A one-dimensional cluster A₂B₂ with contact forces

The real line holds two bosons A of mass 1 and two bosons B of mass 2. H = Σpᵢ²/2mᵢ + Σgᵢⱼδ(xᵢ − xⱼ) over six pairs (ħ = 1), where g(AA) = −3, g(AB) = −1 and g(BB) = −4. Is A₂B₂ stable, and where is the bottom E of its spectrum?

Decimal bounds, including those on the margin of stability, are rounded outwards (lower ones down, upper ones up). Percentages come from the printed bounds.

A pair of reduced mass μ has the cusp exp(−κ|x|), with κ = −μg: κ(AA) = 3 × 1/2 = 3/2, κ(AB) = 1 × 2/3 = 2/3 and κ(BB) = 4 × 1 = 4. So A₂ is bound at −½ × 3/2 × 3 = −9/4, AB is bound at −½ × 2/3 × 1 = −1/3 and B₂ is bound at −½ × 4 × 4 = −8.

Hall–Post: the internal kinetic energy is the sum of the pairs' relative ones with weights (mᵢ + mⱼ)/6, and each weight divides that pair's energy. That gives E ≥ −(9/4)/(1/3) − 4 × (1/3)/(1/2) − 8/(2/3) = −257/12 ≥ −21.4167.

Barta: E is at least the least Hψ/ψ of any positive ψ. The product ψ of the six cusps cancels every δ, and decays in each gap at the rate a = Σκ of the pairs spanning it. With vᵢ = −∂ᵢ ln ψ/mᵢ, the four orderings up to reflection have
ordering | a | v | Hψ/ψ = −Σ½mv² | probability
AABB | 17/6, 8/3, 16/3 | −17/6, 1/6, −4/3, 8/3 | −289/72 − 1/72 − 16/9 − 64/9 = −155/12 | 0.5373
ABAB | 17/6, 41/6, 16/3 | −17/6, −2, 3/2, 8/3 | −289/72 − 4 − 9/8 − 64/9 = −65/4 | 0.2097
ABBA | 17/6, 41/6, 17/6 | −17/6, −2, 2, 17/6 | −289/72 − 4 − 4 − 289/72 = −577/36 | 0.1973
BAAB | 16/3, 41/6, 16/3 | −8/3, −3/2, 3/2, 8/3 | −64/9 − 9/8 − 9/8 − 64/9 = −593/36 | 0.0557
The least value, in BAAB, proves E ≥ −593/36 ≥ −16.4723. The probabilities go as 1/Πa, halved for ABBA and BAAB with no separate mirror image, and averaging with their unrounded values gives E ≤ −14.4275.

The v need not be a gradient. Squaring ∂ᵢ + mᵢvᵢ proves E ≥ −max Σ½mv² whenever the separation speeds of two neighbours, before and after their exchange, add up to at least −2g: 6 for AA, 2 for AB and 8 for BB. The optimum rounds to this, with v reversed and negated in mirror images.
ordering | v | Σ½mv²
AABB | −3.2, −0.2, −1.15, 2.85 | 14.585
ABAB | −2.8, −1.78, 1.17, 2.61 | 14.58495
ABBA | −2.56, −2, 2, 2.56 | 14.5536
BAAB | −2.48, −1.5, 1.5, 2.48 | 14.5508
In AABB, for instance, AA has 2 × 3 = 6, AB has −0.95 + 2.95 = 2 with ABAB and BB has 2 × 4 = 8. Hence E ≥ −14.585.

For an upper bound, let the rate in a gap depend freely on the two groups that it separates: a = 2.9 for A–AB₂, 5.4 for B–A₂B, 3.1 for A₂–B₂ and 6.7 for AB–AB.
ordering | probability | v | Σ½mv² | contacts Σga
AABB | 0.4956 | −2.9, −0.2, −1.15, 2.7 | 12.84 | −8.7 − 3.1 − 21.6 = −33.4
ABAB | 0.2293 | −2.9, −1.9, 1.3, 2.7 | 15.95 | −2.9 − 6.7 − 5.4 = −15
ABBA | 0.2135 | −2.9, −1.9, 1.9, 2.9 | 15.63 | −2.9 − 26.8 − 2.9 = −32.6
BAAB | 0.0616 | −2.7, −1.3, 1.3, 2.7 | 16.27 | −5.4 − 20.1 − 5.4 = −30.9
The unrounded entries give E ≤ −14.4971, and sums of 3, 8 and 24 such functions, with identical particles told apart and then symmetrized, give −14.5072, −14.5317 and −14.5373 (0.67 s).

Against E ≤ −14.5373, relative gaps are 47% for Hall–Post, 13% for Barta and 0.26% for the unrounded v, whose bound is −14.5751 (6 ms). Uncertified, the optimum's multipliers (and the trial state) give probability 0.450 (0.472) to AABB, 0.240 (0.232) to ABAB and 0.243 (0.231) to ABBA, the trial state's three likeliest orderings, while ⟨δ⟩ is 1.88 (1.86) for AA, 1.72 (1.72) for AB and 4.16 (4.16) for BB.

The same bound on the fragments gives thresholds of −41/4 for A₂ + B₂, at least −9.3509 for A + AB₂, at least −3.5539 for B + A₂B and −2/3 for AB + AB. So A₂B₂ is stable, by at least 4.2873 and at most 4.3251, against A₂ + B₂.